A moment hierarchy for Fe₇V as a sulfide-bridged trigonal prism with both ends capped

Sites 1, 3, 4, 5 are Fe³⁺ (s = 5/2); sites 2, 6, 7 are Fe²⁺ (s = 2); site 8 is V³⁺ (s = 1). H = Σ J Sᵢ·Sⱼ over 15 bonds (model values, cm⁻¹):
J = 300 on 1–3, 1–4, 3–4, 5–8
J = 200 on 1–2, 2–3, 2–4, 5–6, 5–7, 6–8, 7–8
J = 100 on 2–5, 3–6, 4–7, 6–7
It has 486,000 states and 2 site symmetries. Enclose its ground-state energy E₀.

Bounds are rounded outwards (lower ones down, upper ones up). Gaps and percentages come from the printed bounds.

Luttinger–Tisza. As a matrix, J + diag(μ) ⪰ 0 for μ = 330 on {1}, 276 on {2}, 358 on {3,4}, 385 on {5}, 275 on {6,7} and 285 on {8}. Then H + ½Σ μSᵢ² is a sum of squares, and E₀ ≥ −½Σ μ s(s+1) = −½(330×8.75 + 276×6 + 2×358×8.75 + 385×8.75 + 2×275×6 + 285×2) ≥ −9023.7. With s² instead, unentangled states have ⟨H⟩ ≥ −6266.4.

Or split H into solvable pieces and their symmetry images, and add up the minima. S(A) sums the spins on the sites A:
  100 S(1,2,3,4)² ≥ 100×(1/2)×(3/2) = 75
  50 S(5,6,7,8)² ≥ 50×(1/2)×(3/2) = 37.5
  50 S(1,3,4)² ≥ 50×(1/2)×(3/2) = 37.5
  50 S(5,6,8)² ≥ 50×(1/2)×(3/2) = 37.5; likewise S(5,7,8)²
  100 S₂·S₅ ≥ −100×2×(5/2 + 1) = −700
  100 S₃·S₆ ≥ −100×2×(5/2 + 1) = −700; likewise S₄·S₇
Pairs in several pieces get their full J: 200 + 100 = 300 on 1–3, 3–4; 2×100 = 200 on 5–6, 6–8; 3×100 = 300 on 5–8 (and pairs equivalent by symmetry). Subtract the squares' s(s+1) terms, 600×8.75 + 300×6 + 150×2 = 7350. So E₀ ≥ 75 + 37.5 + 37.5 + 2×37.5 − 700 − 2×700 − 7350 = −9225. Luttinger–Tisza's optimum would make 100 S(1,2,3,4)² ≈ 32, below its minimum.

From above, couple spins of sizes a and b to c (a ⊗ b → c), step by step. In a coupled state Sᵢ acts as gᵢS(A) (projection theorem), with g = 1 at first. Joining A to B adds the energy K times the product S(A)·S(B), where K = Σ J gᵢgⱼ over the bonds between them:
  Align S(3,4) to 5: g = 1/2, inner bonds 300×6.25 = 1875.
  Align S(6,7) to 4: g = 1/2, inner bonds 100×4 = 400.
  S₁ with S(3,4), 5/2 ⊗ 5 → 5/2: product (8.75 − 8.75 − 30)/2 = −15, K = 2×300×(1/2) = 300, energy −4500; g scales by (8.75 − 15)/8.75 = −5/7 and 12/7.
  S(1,3,4) with S₅, 5/2 ⊗ 5/2 → 5: product (30 − 8.75 − 8.75)/2 = 6.25, K = 0, energy 0; g scales by 1/2 and 1/2.
  S(6,7) with S₈, 4 ⊗ 1 → 3: product (12 − 20 − 2)/2 = −5, K = 2×200×(1/2) = 200, energy −1000; g scales by (20 − 5)/12 = 5/4 and −1/4.
  S₂ with S(6,7,8), 2 ⊗ 3 → 5: product (30 − 6 − 12)/2 = 6, K = 0, energy 0; g scales by (6 + 6)/30 = 2/5 and 3/5.
  S(1,3,4,5) with S(2,6,7,8), 5 ⊗ 5 → 0: product (0 − 30 − 30)/2 = −30, K = 200×(−5/14)×(2/5) + 2×200×(2/5)×(3/7) + 2×100×(3/8)×(3/7) + 100×(2/5)×(1/2) + 2×200×(3/8)×(1/2) + 300×(−3/20)×(1/2) = 2025/14, energy −30375/7.
So E₀ ≤ 1875 + 400 − 4500 − 1000 − 30375/7 = −52950/7, with S = 0.

Matrix-product states of spin 1 keeping 10, 30 and 76 multiplets (2 s) certify E₀ ≤ −7818.4, −7840.2 and −7840.7. From below, minimize ⟨H⟩ over moments that obey ⟨O†O⟩ ≥ 0 for O in a growing span of operators, and two commutator conditions that any ground state meets. Quadratics are Sᵢ·Sⱼ, Sᵢ×Sⱼ and the symmetric traceless tensors SᵢᵃSⱼᵇ (also with i = j). Gaps are relative to the best trial energy, −7840.7:
  the identity and the 8 spins, which is Luttinger–Tisza with the best μ (18 moments, <0.1 s): E₀ ≥ −9006.1, gap 15%
  + quadratics on the 15 bonds (188 moments, 0.1 s): E₀ ≥ −8033.2, gap 2.5%
  + quadratics on 27 pairs within distance 2 (244 moments, 0.3 s): E₀ ≥ −7970.2, gap 1.7%
  + quadratics on all 28 pairs (244 moments, 0.3 s): E₀ ≥ −7968.7, gap 1.6%
  + ⟨[H, Sᵢ·Sⱼ×Sₖ]⟩ = 0 (244 moments, 0.3 s): E₀ ≥ −7963.3, gap 1.6%
  + ⟨[O†, [H, O]]⟩ ≥ 0 (244 moments, 1 s): E₀ ≥ −7950.2, gap 1.4%
  + Sᵢ(Sⱼ·Sₖ) and Sᵢ·Sⱼ×Sₖ on connected sites (1499 moments, 5 s): E₀ ≥ −7879.6, gap 0.50%
So −984.95 ≤ E₀/8 ≤ −980.08. Entanglement gains at least −6266.4 + 7840.7 = 1574.3 cm⁻¹, and the enclosure's width, 38.9, is 2.5% of that.

The quadratics gain 1037.4 in reaching −7968.7. That bound falls to −8072.2 (10% of the gain lost) without Sᵢ·Sⱼ, falls to −8823.6 (82% of the gain lost) without Sᵢ×Sⱼ and falls to −7970.3 (under 1% of the gain lost) without the tensors.

Uncertified mean ⟨Sᵢ·Sⱼ⟩ in the last relaxation (trial state in brackets), for 13 of the 28 pairs:
  distance 1: 4.19 (4.42) on 1–2, −6.22 (−6.69) on 2 pairs like 1–3, −4.32 (−4.79) on 2 pairs like 2–3, −5.32 (−5.28) on 2–5, 1.95 (3.59) on 3–4, −5.32 (−5.59) on 2 pairs like 3–6, −4.78 (−4.64) on 2 pairs like 5–6
  distance 2: −4.19 (−4.37) on 1–5
  distance 3: −0.68 (−0.54) on 1–8
The pieces' gap of 18% arises as the trial state's unrounded correlations give 100 S(1,2,3,4)² ≈ 235 against 75, 50 S(5,6,7,8)² ≈ 179 against 37.5, 50 S(1,3,4)² ≈ 334 against 37.5, 50 S(5,6,8)² ≈ 204 against 37.5, 100 S₂·S₅ ≈ −528 against −700 and 100 S₃·S₆ ≈ −559 against −700.

With ⟨H⟩ at most the trial energy, quadratics and commutators certify that in any ground state ⟨Sᵢ·Sⱼ⟩ on 1–2 is in [−2.41, 4.89], which leaves its sign open. Likewise 0.2 ≤ S(S+1) ≤ 8.5, so the total spin is between 1 and 2.